Building a superpotential for a soft-core van der Waals well, one function at a time

In the continuum in three dimensions, H = −∇² + V(r) (ħ = 1, mass ½), with V(r) = −15/(1 + r⁶). Bound the lowest level E with ℓ = 0 and with ℓ = 1 by factorizing H. Errors are relative to the binding energy.

Bounds are rounded outwards (lower ones down, upper ones up). Errors come from the printed numbers, unless stated otherwise.

For ℓ = 0 and any φ(r), let A = d/dr − 1/r + φ. On reduced radial functions H = A†A + L, where L = V + φ′ + 2φ/r − φ², so E ≥ inf L (Barta), as A†A ≥ 0. If the solution of Au = 0 has a finite norm and energy, it gives the upper bound ⟨L⟩. Maximizing inf L is a convex problem. Of 27 candidate terms, each step adds the one that does best and can be rounded and proved in interval arithmetic, with near ties going to the shorter formula. A few of the others, picked by rank, are compared with it, using unrounded and uncertified optima. The tables give each step's bounds, L at a few radii, and the time to round and prove the lower bound. Errors are measured from the middle of the node count's interval.

1. Alone, r/(4 + r²) leaves an error of 18%. Using r e^(−0.25r²) instead would make it about the same, and using r/√(1 + r²) instead would make it 1.2 times as large. With φ = 13r/(4 + r²), L = 39/(4 + r²) − 195r²/(4 + r²)² − 15/(1 + r⁶) ≥ −9.49, tightest at r ≈ 0.72. Here u = r (4 + r²)^(−13/2).
2. Adding r/√(0.25 + r²) removes 47% of the error. That gain would be 95% as large with r e^(−4r²), under 1% with 1/√r and under 1% with a constant. With φ = 18.8r/(4 + r²) − 1.32r/√(0.25 + r²), L = −3.96/√(0.25 + r²) − 1.7424r²/(0.25 + r²) + 56.4/(4 + r²) + 1.32r²/(0.25 + r²)^(3/2) + 49.632r²/((4 + r²)√(0.25 + r²)) − 391.04r²/(4 + r²)² − 15/(1 + r⁶) ≥ −8.82, tightest at r ≈ 0, 0.69 and 2.3.
3. Adding r e^(−r) removes 23% of the error. That gain would be 62% as large with e^(−0.5r), 53% with r/√(0.04 + r²) and 40% with 1/r. With φ = 21.9r/(4 + r²) − 2.93r/√(0.25 + r²) + 2.7r e^(−r), φ′ = −21.9(2 + r)(r − 2)/(4 + r²)² − 5.86/(1 + 4r²)^(3/2) + 2.7(1 − r)e^(−r) and L ≥ −8.64, tightest at r ≈ 0.11, 0.74, 2.0 and ∞.

A validated node count gives −8.0519 < E < −8.0518.
step | lower | error | upper | error | L(0.1) | L(0.38) | L(0.65) | L(0.97) | L(2) | time
1 | −9.49 | 18% | −7.999 | 0.66% | −5.40 | −7.18 | −9.34 | −7.81 | −7.54 | 30 ms
2 | −8.82 | 9.5% | u ∉ L² | – | −8.67 | −8.05 | −8.77 | −7.23 | −8.54 | 0.1 s
3 | −8.64 | 7.3% | u ∉ L² | – | −8.62 | −7.80 | −8.49 | −7.65 | −8.63 | 0.2 s

Refitting without one term multiplies the final unrounded error by 4.4 (r/(4 + r²)), 1.8 (r/√(0.25 + r²)) and 1.3 (r e^(−r)).

For ℓ = 1, L = V + φ′ + 4φ/r − φ².

1. Alone, r e^(−0.25r²) leaves an error of 39%. Using r/(4 + r²) instead would make it 1.7 times as large, and using r e^(−0.5r) instead would make it 1.7 times as large. With φ = 3.6r e^(−0.25r²), L = −15/(1 + r⁶) + 18e^(−0.25r²) − 1.8r²e^(−0.25r²) − 12.96r²e^(−0.5r²) ≥ −3.56, tightest at r ≈ 0.80.
2. Adding r e^(−4r²) removes 33% of the error. That gain would be 97% as large with r/√(0.25 + r²). With φ = 32r e^(−0.25r²)/9 − 1.2r e^(−4r²), L = −15/(1 + r⁶) + 160e^(−0.25r²)/9 − 16r²e^(−0.25r²)/9 − 1024r²e^(−0.5r²)/81 − 6e^(−4r²) + 9.6r²e^(−4r²) + 128r²e^(−4.25r²)/15 − 1.44r²e^(−8r²) ≥ −3.23, tightest at r ≈ 0, 0.80 and 1.9.
3. Adding r/(0.04 + r²) removes 34% of the error. That gain would be 96% as large with e^(−2r). With φ = 3.1r e^(−0.25r²) − 5.3r e^(−4r²) + 0.54r/(0.04 + r²), φ′ = 1.55(2 − r²)e^(−0.25r²) + 5.3(8r² − 1)e^(−4r²) − 13.5(1 + 5r)(5r − 1)/(1 + 25r²)² and L ≥ −3, tightest at r ≈ 0.88 and 1.8.

A validated node count gives −2.561 < E < −2.560.
step | lower | error | upper | error | L(0.3) | L(0.61) | L(0.91) | L(1.3) | L(2) | time
1 | −3.56 | 39% | u ∉ L² | – | 1.34 | −2.48 | −3.24 | −2.18 | −3.27 | 30 ms
2 | −3.23 | 26% | u ∉ L² | – | −1.97 | −2.50 | −2.95 | −2.05 | −3.15 | 80 ms
3 | −3 | 17% | u ∉ L² | – | −1.87 | −2.12 | −2.97 | −2.37 | −2.90 | 0.1 s

At step 3 the dual optimum (uncertified), the lowest-energy distribution that these terms can't rule out, puts probabilities 0.111, 0.705 and 0.184 at r ≈ 0.377, 0.868 and 1.85. Its ⟨r⟩ ≈ 0.994 and ⟨V⟩ ≈ −9.13 compare with the true 0.961 and −8.80.